Closed-form bounds for a C₂₁H₁₅ radical with four hexagons in the Hubbard model

The molecule is C₂₁H₁₅, with the SMILES [CH2]c1cc2ccc3cccc(C=C)c3c2c2ccccc12. Its 21 carbons, numbered in that order, have one π orbital each, and the 24 bonds are 1–2–…–13, 14–15–…–21, 2–21, 4–15, 7–14, 11–14 and 16–21. The Hamiltonian is H = −t Σ hᵢⱼ + U Σ nᵢ↑nᵢ↓, where hᵢⱼ = Σσ (c†ᵢσ cⱼσ + h.c.) hops along a bond. Here t = 1 and U = 6, so energies are in units of t.

We bracket E₀, the lowest energy of this finite lattice model with 21 π electrons, from the bond graph and its spectrum. Working figures are rounded, while bounds come from interval arithmetic.

Bounds are rounded outwards (lower ones down, upper ones up), and working figures to the nearest. Gaps and percentages come from the printed bounds, and a percentage after “at least” is rounded down.

The graph is bipartite, with the 11 atoms 1, 3, 5, 7, 9, 11, 13, 15, 17, 19 and 21 on one sublattice and 10 on the other, so by Lieb's theorem the ground state has spin 1/2. Its adjacency matrix A has one zero eigenvalue, and the others are ±x, where y = x² solves y¹⁰ − 24y⁹ + 241y⁸ − … + 148 = 0. So x = 2.54497, 2.21043, 1.82798, 1.61317, 1.52851, 1.23138, 1.10926, 0.84815, 0.78066 and 0.53050. Dropping the repulsion gives E₀ ≥ −2Σx ≥ −28.451.

At half filling the repulsion equals 3Σ(nᵢ − 1)². Give each atom all of its repulsion and half of each hop. Its d neighbours act as one orbital with hopping √d/2, so that star's lowest energy is 1.5 − √(2.25 + d). With two of degree 1, 11 of degree 2 and eight of degree 3, E₀ ≥ −2×0.3028 − 11×0.5616 − 8×0.7913 = −13.1136.

Langer and Mattis's bound splits H − 31.5 by spin, into two copies of Tσ + 1.5Σsᵢ(nᵢσ − ½), where Tσ is one spin's hopping and sᵢ = 2nᵢ,−σ − 1 = ±1 is conserved. With s the diagonal matrix of those signs, each is at least −½tr√(A² + 2.25 − 1.5(As + sA)). Changing sign on one sublattice reverses only the last term, so by concavity it can be dropped:
E₀ ≥ 31.5 − tr√(A² + 2.25) ≈ 31.5 − 2(2.9541 + 2.6713 + 2.3646 + 2.2028 + 2.1416 + 1.9407 + 1.8656 + 1.7232 + 1.6910 + 1.5910) − 1.5 = −12.2918, and the certified bound is E₀ ≥ −12.292.

Counting closed walks avoids the eigenvalues. From tr A² = 48, Jensen's inequality gives E₀ ≥ 31.5 − 21√(16/7 + 2.25) ≥ −13.225. The graph has 24 bonds, 35 two-bond paths, 52 three-bond paths, eight three-armed stars and four 6-cycles, so tr A⁴ = 2×24 + 4×35 = 188 and tr A⁶ = 2×24 + 12×35 + 6×52 + 12×8 + 12×4 = 924. The Gauss rule with these moments of y = x² has nodes at the roots of 411y² − 2595y + 2252, 1.039 and 5.275, with weights 14.819 and 6.181. It can only overestimate √(y + 2.25), whose fourth derivative is negative, so E₀ ≥ −12.331, which recovers 96% of the 0.933 that Jensen lost.

For upper bounds, let the two spins fill the negative levels of −A with opposite staggered potentials ±Δ. At Δ = 2.6, with ω = √(x² + Δ²), each eigenvalue ±x contributes −x²/ω to the hopping energy and Δ/ω to the total staggered moment.

x | eigenvalues | ω | x²/ω | Δ/ω
2.54497 | 2 | 3.63825 | 1.78022 | 0.71463
2.21043 | 2 | 3.41262 | 1.43174 | 0.76188
1.82798 | 2 | 3.17829 | 1.05135 | 0.81805
1.61317 | 2 | 3.05979 | 0.85049 | 0.84973
1.52851 | 2 | 3.01601 | 0.77465 | 0.86207
1.23138 | 2 | 2.87686 | 0.52707 | 0.90376
1.10926 | 2 | 2.82674 | 0.43529 | 0.91979
0.84815 | 2 | 2.73484 | 0.26303 | 0.95070
0.78066 | 2 | 2.71467 | 0.22450 | 0.95776
0.53050 | 2 | 2.65357 | 0.10606 | 0.97981
0.00000 | 1 | 2.60000 | 0.00000 | 1.00000

The hopping energy is −14.88880, and the moment per atom is m = 0.877922. Each atom's double occupancy is (1 − mᵢ²)/4, and uneven moments only lower the total, so this spin-density wave's repulsion is at most 31.5(1 − m²) ≈ 7.22147, and E₀ ≤ −7.667. A self-consistent unrestricted determinant reaches −7.695, with |n↑ − n↓| = 0.95 (1), 0.94 (13), 0.89 (3, 5, 6, 8, 9, 10, 12, 17, 18, 19, 20), 0.85 (14, 15) and 0.84 (2, 4, 7, 11, 16, 21) on the atoms in brackets.

A product of singlets puts the six-electron ground state on the hexagons {2, 3, 4, 15, 16, 21} and {7, 8, 9, 10, 11, 14} (at most −2.6485 each) and the two-electron one on 5–6, 12–13, 17–18 and 19–20 (3 − √13 = −0.6056 each), and leaves one electron on atom 1. The other eight bonds average to zero, so E₀ ≤ −7.719.

With the product of singlets, −12.292 ≤ E₀ ≤ −7.719, a gap of 59% of that state's binding energy from separate atoms. A matrix-product state of bond dimension 200 reaches −9.730, so at least 43% of that gap is on the upper side. The ground state is also a trial state at any other U′, with energy E₀ + (U′ − 6)D, where D = Σ⟨nᵢ↑nᵢ↓⟩. Langer and Mattis's bound is −19.017 at U′ = 2.5 and −6.603 at U′ = 13.5, so (−6.603 + 9.730)/7.5 ≤ D ≤ (−9.730 + 19.017)/3.5. The mean double occupancy D/21 therefore lies between 0.019 and 0.127.